Lattice gas on the Cairo pentagonal lattice, with V₁, V₂, W, ε_A and ε_B

The infinite Cairo pentagonal lattice has sites (0,0), (4,4) of type A and (1,−3), (−3,−1), (3,1), (−1,3) of type B, repeated with periods (8,0) and (0,8), with metric R² = x² + y². Each site has an occupation n = 0 or 1, and H = Σ V nᵢnⱼ + Σ W nᵢnⱼnₖ, counting each pair once, with couplings labelled by symmetry class. A particle also costs ε_A on type A and ε_B on type B. W acts on every image of the right triangle (0,0), (3,1), (−1,3) (4/3 per site).

class | R² | example | pairs per site
1 | 8 | (5,−1) to (3,1), B–B | 1/3
2 | 10 | (0,0) to (3,1), A–B | 4/3

Bound the least energy per site E₀ at each density θ from 0 to 1, for (V₁, V₂, W, ε_A, ε_B) = (20, 2, −5, 0, 2), (20, −13, 1, 0, 13), (20, −8, 7, 0, 16), (20, 17, 3, 0, 16) and (5, 1, 1, 1, 0).

With spatial averages θ = ⟨n⟩, P = ⟨nᵢnⱼ⟩ and T = ⟨nᵢnⱼnₖ⟩, the energy per site is E = (1/3)V₁P₁ + (4/3)V₂P₂ + (4/3)WT + (1/3)ε_A θ_A + (2/3)ε_B θ_B. An inequality that holds in every state of a small cluster can be averaged over all the cluster's symmetry images. That makes it a linear constraint on these moments in any configuration, periodic or not. Below, a, b, c, … are the values on a cluster's sites, in order, and brackets give the classes of their pairs. Coexisting domains of two structures attain the chord between their points (θ, E). Kanamori's method proves a chord to be E₀ by writing E minus the chord as a sum of nonnegative terms. Overall θ = (θ_A + 2θ_B)/3.

For (20, 2, −5, 0, 2), E = (4/3)θ_B + (20/3)P₁ + (8/3)P₂ − (20/3)T. A search of periodic cells suggests these structures, with moments (θ_A, θ_B, P₁, P₂, T):
I: the empty lattice; (0, 0, 0, 0, 0); θ = 0, E = 0
II: particles only at (−3,−1), (3,1), (7,3), (4,4), (1,5), with periods (8,8), (8,−8) (12-site cell); (1/4, 1/2, 0, 1/4, 1/4); θ = 5/12, E = −1/3
III: particles only at (−3,−1), (3,1), (7,3), (−4,4), (4,4), (1,5), with periods (8,8), (8,−8) (12-site cell); (1/2, 1/2, 0, 1/4, 1/4); θ = 1/2, E = −1/3
IV: vacancies only where x ≡ 3 mod 4 (6-site cell); (1, 1/2, 0, 1/2, 1/4); θ = 2/3, E = 1/3
V: the full lattice; (1, 1, 1, 1, 1); θ = 1, E = 4

On the pair a (0,0), b (3,1) [types AB; in class 2], L₁ = ⟨a(1−b)⟩ = θ_A − P₂ ≥ 0.
On the right triangle a (0,0), b (3,1), c (−1,3) [types ABB; ab in class 2; abc in T], L₂ = ⟨ab(1−c)⟩ = P₂ − T ≥ 0.
On a (0,0), b (3,1), c (−1,3), d (1,5) [types ABBB; cd in class 1; bc, bd in a further class 3, with R² = 20; abc in T], L₃ = ⟨b(1−c)(1−d) + cd(1−b) + 2bc(1−a)⟩ = θ_B + P₁ − 2T ≥ 0.
Chord I–II is exact, as E + (4/5)θ = (4/15)L₁ + (44/15)L₂ + (28/15)L₃ + (24/5)P₁ ≥ 0.
On (5,−1), (3,1) [types BB; in class 1], L₄ = ⟨(1−a)(1−b)⟩ = 1 − 2θ_B + P₁ ≥ 0.
Chord II–III is exact, as E + 1/3 = (8/3)L₂ + 2L₃ + (1/3)L₄ + (13/3)P₁ ≥ 0.
On a (0,0), b (3,1), c (−1,3), d (1,5) [types ABBB; cd in 1; ab, ac in 2; bc, bd in 3; abc in T], L₅ = ⟨b(1−c)(1−d) + cd(1−b) + 2(1−a)(1−b)(1−c)⟩ = 2 − 2θ_A − 3θ_B + P₁ + 4P₂ − 2T ≥ 0.
Chord III–IV is exact, as E − (4θ − 7/3) = (8/3)L₃ + L₄ + (2/3)L₅ + (7/3)P₁ ≥ 0.
Chord IV–V is exact, as E − (11θ − 7) = (8/3)L₃ + (10/3)L₄ + (2/3)L₅ + (7/3)(1 − θ_A) ≥ 0.

So at chemical potential μ the ground state has θ = 5/12 for −4/5 < μ < 0, θ = 1/2 for 0 < μ < 4 and θ = 2/3 for 4 < μ < 11. A linear program at fixed θ also bounds E₀, starting from the range that the one-site moments leave each term alone (Fréchet's inequalities). The table gives its bound at the θ of II, III and IV as larger clusters are admitted, and the worst gap there, relative to the 221/81 by which IV beats a random arrangement with the same θ, which has E = 248/81.

θ | 5/12 | 1/2 | 2/3 | gap
each term alone (Fréchet) | −20/9 | −8/3 | −4/3 | 86%
plus L on ≤ 3 sites | −10/9 | −4/3 | −4/3 | 61%
plus L on ≤ 4 sites | −1/3 | −1/3 | 1/3 | 0

For (20, −13, 1, 0, 13), E = (26/3)θ_B + (20/3)P₁ − (52/3)P₂ + (4/3)T. The candidates are:
I: θ = 0, E = 0
VI: vacancies only at (1,−3), (−3,−1), (0,0), (3,1), (−1,3), with periods (8,8), (8,−8) (12-site cell); (3/4, 1/2, 0, 1/2, 1/4); θ = 7/12, E = −4
IV: θ = 2/3, E = −4
VII: vacancies only where y ≡ 1 mod 6 (18-site cell); (1, 2/3, 1/3, 2/3, 1/3); θ = 7/9, E = −28/9
V: θ = 1, E = −2/3

On the sites of L₁, L₆ = ⟨b(1−a)⟩ = θ_B − P₂ ≥ 0.
On (0,0), (3,1), (−1,3) [types ABB; ab, ac in class 2; abc in T], L₇ = ⟨a(1−b)(1−c)⟩ = θ_A − 2P₂ + T ≥ 0.
Chord I–VI is exact, as E + (48/7)θ = (10/21)L₃ + (268/21)L₆ + (16/7)L₇ + (130/21)P₁ ≥ 0.
On the sites of L₅, L₈ = ⟨bcd + (1−b)(1−c)(1−d) + b(1−a)(1−c) + c(1−a)(1−b)⟩ = 1 − θ_B + P₁ − 2P₂ + 2T ≥ 0.
Chord VI–IV is exact, as E + 4 = (10/3)L₄ + 16L₆ + (2/3)L₈ + (8/3)P₁ ≥ 0.
Chord IV–VII is exact, as E − (8θ − 28/3) = 6L₄ + 16L₆ + (2/3)L₈ + (8/3)(1 − θ_A) ≥ 0.
Chord VII–V is exact, as E − (11θ − 35/3) = (20/3)L₄ + (44/3)L₆ + (4/3)L₇ + 5(1 − θ_A) ≥ 0.
So θ = 7/12 for −48/7 < μ < 0, θ = 2/3 for 0 < μ < 8 and θ = 7/9 for 8 < μ < 11.

For (20, −8, 7, 0, 16), E = (32/3)θ_B + (20/3)P₁ − (32/3)P₂ + (28/3)T. The candidates are:
I: θ = 0, E = 0
VIII: vacancies only where y ≡ 1, 3 mod 6 (18-site cell); (1, 1/3, 0, 1/3, 0); θ = 5/9, E = 0
IV: θ = 2/3, E = 7/3
VII: θ = 7/9, E = 16/3
V: θ = 1, E = 16

Chord I–VIII is exact, as E = (32/3)L₆ + (20/3)P₁ + (28/3)T ≥ 0.
Chord VIII–IV is exact, as E − (21θ − 35/3) = (4/3)L₆ + (14/3)L₈ + 7(1 − θ_A) + 2P₁ ≥ 0.
Chord IV–VII is exact, as E − (27θ − 47/3) = 2L₄ + (4/3)L₆ + (14/3)L₈ + 9(1 − θ_A) ≥ 0.
On the sites of L₁, L₉ = ⟨(1−a)(1−b)⟩ = 1 − θ_A − θ_B + P₂ ≥ 0.
Chord VII–V is exact, as E − (48θ − 32) = (20/3)L₄ + (28/3)L₇ + 8L₉ + (52/3)(1 − θ_A) ≥ 0.
So θ = 5/9 for 0 < μ < 21, θ = 2/3 for 21 < μ < 27 and θ = 7/9 for 27 < μ < 48.

For (20, 17, 3, 0, 16), E = (32/3)θ_B + (20/3)P₁ + (68/3)P₂ + 4T. The candidates are:
I: θ = 0, E = 0
IX: particles on type A and vacancies on type B; (1, 0, 0, 0, 0); θ = 1/3, E = 0
X: vacancies only at (5,−1), (0,0), (−5,1), (7,3), (1,5), with periods (8,8), (8,−8) (12-site cell); (3/4, 1/2, 0, 1/4, 0); θ = 7/12, E = 11
XI: vacancies only where x + y ≡ 0, 6, 10 mod 16 (12-site cell); (1/2, 3/4, 1/2, 1/4, 0); θ = 2/3, E = 17
VII: θ = 7/9, E = 232/9
V: θ = 1, E = 44

Chord I–IX is exact, as E = (32/3)θ_B + (20/3)P₁ + (68/3)P₂ + 4T ≥ 0.
Chord IX–X is exact, as E − (44θ − 44/3) = 4L₅ + (20/3)L₉ + (8/3)P₁ + 12T ≥ 0.
On a (4,−4), b (1,−3), c (5,−1), d (0,0), e (8,0), f (3,1), g (7,3), k (4,4) [types ABBAABBA], add these lines, whose means follow the arrows:
  −(b + g) − 3(c + f) → −8θ_B
  4cf → 4P₁
  −(ab + ac + bd + ce + df + eg + fk + gk) → −8P₂
  ae + dk − (ad + ek) → 0, in a further class 5, with R² = 32
  3(abc + bdf + ceg + fgk) → 12T
Over 2⁸ states the least sum is −6, so L₁₀ = 3 − 4θ_B + 2P₁ − 4P₂ + 6T ≥ 0.
Chord X–XI is exact, as E − (72θ − 31) = 6L₄ + 24L₉ + (1/3)L₁₀ + 2T ≥ 0.
On a (1,−3), b (−3,−1), c (5,−1), d (0,0), e (3,1), f (−1,3), g (7,3), k (4,4), l (1,5) [types BBBABBBAB], add:
  2d → 2θ_A
  −(f + l) − 2c → −4θ_B
  ce + fl → 2P₁
  −(df + ek) − 2(ad + bd + de) → −8P₂
  ac + cg − (ab + ae) → 0, in class 3
  be − gl → 0, in a further class 6, with R² = 40
  2(abd + ade) + bdf + def + ekl → 7T
Over 2⁹ states the least sum is −3, so L₁₁ = 3 + 2θ_A − 4θ_B + 2P₁ − 8P₂ + 7T ≥ 0.
Chord XI–VII is exact, as E − (79θ − 107/3) = 6L₄ + (5/3)L₇ + (86/3)L₉ + (1/3)L₁₁ ≥ 0.
Chord VII–V is exact, as E − (82θ − 38) = (20/3)L₄ + 4L₇ + (92/3)L₉ + (2/3)(1 − θ_A) ≥ 0.
So θ = 1/3 for 0 < μ < 44, θ = 7/12 for 44 < μ < 72, θ = 2/3 for 72 < μ < 79 and θ = 7/9 for 79 < μ < 82.

For (5, 1, 1, 1, 0), E = (1/3)θ_A + (5/3)P₁ + (4/3)P₂ + (4/3)T. The candidates are:
I: θ = 0, E = 0
XII: particles only where y ≡ 1 mod 4 (6-site cell); (0, 1/2, 0, 0, 0); θ = 1/3, E = 0
XIII: particles only at (5,−1), (0,0), (−5,1), (7,3), (1,5), with periods (8,8), (8,−8) (12-site cell); (1/4, 1/2, 0, 0, 0); θ = 5/12, E = 1/12
X: θ = 7/12, E = 7/12
XIV: vacancies only where 4x + 3y ≡ 0, 3, 9, 17, 19, 20, 21, 23, 31, 37 mod 40 (30-site cell); (4/5, 3/5, 1/5, 2/5, 1/10); θ = 2/3, E = 19/15
VII: θ = 7/9, E = 20/9
V: θ = 1, E = 14/3

Chord I–XII is exact, as E = (1/3)θ_A + (5/3)P₁ + (4/3)P₂ + (4/3)T ≥ 0.
Chord XII–XIII is exact, as E − (θ − 1/3) = (1/3)L₄ + (4/3)P₁ + (4/3)P₂ + (4/3)T ≥ 0.
Chord XIII–X is exact, as E − (3θ − 7/6) = (1/2)L₄ + (1/3)L₅ + (5/6)P₁ + 2T ≥ 0.
Chord X–XIV is exact, as E − ((41/5)θ − 21/5) = (17/15)L₄ + (4/15)L₈ + (12/5)L₉ + (2/15)L₁₀ ≥ 0.
On a (−1,−5), b (−4,−4), c (4,−4), d (1,−3), e (−3,−1), f (5,−1), g (0,0), k (−5,1), l (3,1), m (−1,3), o (−4,4), p (4,4), r (1,5) [types BAABBBABBBAAB], add:
  2g → 2θ_A
  −3(a + d + e + f + k + l + m + r) → −24θ_B
  3(ad + ek + fl + mr) → 12P₁
  −2(be + cd + lp + mo) − 3(dg + eg + gl + gm) → −20P₂
  bd + cl + eo + mp − (ac + bk + fp + or) → 0, in a further class 4, with R² = 26
  3(abe + cdf + deg + dgl + egm + glm + kmo + lpr) → 24T
Over 2¹³ states the least sum is −16, so L₁₂ = 8 + θ_A − 12θ_B + 6P₁ − 10P₂ + 12T ≥ 0.
Chord XIV–VII is not proved: E − ((43/5)θ − 85/19) = (21/19)L₄ + (28/95)L₈ + (256/95)L₉ + (4/57)L₁₁ + (2/95)L₁₂ ≥ 0 falls 2/285 short, at moments (16/19, 12/19, 5/19, 9/19, 3/19) for which no structure was found.
Chord VII–V is exact, as E − (11θ − 19/3) = (5/3)L₄ + (4/3)L₇ + 4L₉ + (2/3)(1 − θ_A) ≥ 0.
So θ = 1/3 for 0 < μ < 1, θ = 5/12 for 1 < μ < 3 and θ = 7/12 for 3 < μ < 41/5. This leaves out the structures next to an unproved chord.

The searches whose results were kept took 0.8 s.